Rydberg blockade on a 24-site patch of the square lattice, at detuning Δ = 1.5

24 atoms sit on a square grid of spacing 1:
  1  2  3  4  5  6
  7  8  9 10 11 12
 13 14 15 16 17 18
 19 20 21 22 23 24
A radius of 2.1 blockades 96 pairs. No such pair may be doubly excited. In units of half the Rabi frequency, H = −Σ σˣᵢ − Δk on the allowed configurations, where k counts excited atoms and Δ = 1.5. Bound the lowest energy E₀.

Bounds, including those on Hψ/ψ, ⟨k⟩ and the cliques' levels, are rounded outwards (lower ones down, upper ones up). Widths come from the printed bounds.

Keeping the blockade only inside the cliques {1,2,3,8}, {4,9,10,11,16}, {5,6,12}, {7,13,14,19}, {15,20,21,22}, {17,18,23,24} enlarges the space, which can only lower the energy. Each clique is then a superatom whose drive grows as √size, with lowest level −(1.5 + √(2.25 + 4×5))/2 > −3.109, −(1.5 + √(2.25 + 4×4))/2 > −2.887 and −(1.5 + √(2.25 + 4×3))/2 > −2.638, so E₀ ≥ −3.109 − 4×2.887 − 2.638 = −17.295.

Off-diagonal elements are ≤ 0, so E₀ ≥ min Hψ/ψ for any ψ > 0 (Barta). The N(k) configurations with k excitations leave at most F(k) atoms free to be excited. Take ψ = 0.72ᵏ. Then Hψ/ψ (last column) is lowest for an excited set that leaves the most free:
k | N | such a set | its free atoms | F | −k/0.72 − 1.5k − 0.72F ≥
0 | 1 | {} | {1…24} | 24 | −17.28
1 | 24 | {1} | {4,5,6,9,10,11,12,14…24} | 18 | −15.85
2 | 180 | {1,19} | {4,5,6,9,10,11,12,15,16,17,18,22,23,24} | 14 | −15.86
3 | 500 | {1,6,19} | {9,10,15,16,17,22,23,24} | 8 | −14.43
4 | 478 | {1,4,12,23} | {14,15,19,20} | 4 | −14.44
5 | 116 | {1,4,12,15,19} | {23} | 1 | −15.17
6 | 4 | {1,4,12,15,19,23} | {} | 0 | −17.34
So this ψ gives E₀ ≥ −17.34. From above, ψ = 0.7ᵏ weights the rows by N×0.49ᵏ ≈ 1, 11.8, 43.2, 58.8, 27.6, 3.28, 0.0554. The unrounded weights give ⟨k⟩ ≥ 2.7565, so E₀ ≤ −(1.5 + 2/0.7)⟨k⟩ ≤ −12.01.

Now let ψ be any function of k. Barta gives E₀ ≥ −14.87 if every ratio r(k) = ψ(k+1)/ψ(k) has F(k)r(k) ≤ 14.87 − 1.5k − k/r(k−1). Rounding each down:
  r(0) = 14.87/24 → 0.619
  r(1) = (14.87 − 1.5 − 1/0.619)/18 → 0.653
  r(2) = (14.87 − 3 − 2/0.653)/14 → 0.629
  r(3) = (14.87 − 4.5 − 3/0.629)/8 → 0.7
  r(4) = (14.87 − 6 − 4/0.7)/4 → 0.788
  r(5) = (14.87 − 7.5 − 5/0.788)/1 → 1.024
and finally 14.87 − 9 − 6/1.024 ≈ 0.011 ≥ 0. This is a tridiagonal eigenproblem with squared off-diagonals (k+1)F(k) = 24, 36, 42, 32, 20, 6. Rayleigh's upper bound replaces F(k) by its mean (k+1)N(k+1)/N(k), giving 24, 2²×180/24 ≈ 30.0, 3²×500/180 ≈ 25.0, 4²×478/500 ≈ 15.3, 5²×116/478 ≈ 6.07, 6²×4/116 ≈ 1.24.

Or each excited atom brings its own factor:
atoms | neighbours | factor | true occupation ≈
1, 6, 19, 24 | 1: {2,3,7,8,13} | 1 | 0.36
2, 5, 20, 23 | 2: {1,3,4,7,8,9,14} | 0.72 | 0.16
7, 12, 13, 18 | 7: {1,2,8,9,13,14,19} | 0.72 | 0.10
3, 4, 21, 22 | 3: {1,2,4,5,8,9,10,15} | 0.74 | 0.10
8, 11, 14, 17 | 8: {1,2,3,7,9,10,13,14,15,20} | 0.25 | 0.02
9, 10, 15, 16 | 9: {2,3,4,7,8,10,11,14,15,16,21} | 0.7 | 0.13
Of the 1303 configurations, none is worse than the first of these three:
  {4,8,17,21} excited, none free: −6 − 2/0.74 − 2/0.25 ≥ −16.703
  {3,6,7,17,20} excited, none free: −7.5 − 1/0.74 − 1/1 − 2/0.72 − 1/0.25 ≥ −16.630
  {3,6,7,17,21} excited, none free: −7.5 − 2/0.74 − 1/1 − 1/0.72 − 1/0.25 ≥ −16.592
So E₀ ≥ −16.703, against −17.34 with one factor.

Barta's and Rayleigh's bounds, each optimized separately, with parameters counted after symmetry and widths relative to the 3.7092 that driving provably gains below −9:
  ψ(k), from the two tridiagonal eigenvalues (6 parameters): [−14.8681, −12.1435], 73%
  a factor per excited atom (6 parameters): [−16.5516, −12.4247], 111%
  × a function of k (11 parameters): [−14.4114, −12.4788], 52%
  × a factor per free atom (17 parameters, 0.1 s): [−13.4042, −12.6341], 21%
  × pair factors at distance 2 in the blockade graph (48 parameters, 0.3 s): [−13.0078, −12.6763], 8.9%
  eigenvector (all 1303 configurations): [−12.7093, −12.7092]

Elsewhere ψ(k) gives [−4.72, −4.33] at Δ = −4, [−10.55, −8.71] at Δ = 0, [−16.68, −13.75] at Δ = 2 and [−120.31, −120.06] at Δ = 20. For large Δ the ends approach −6Δ − 6/Δ and −6Δ − 1.24/Δ.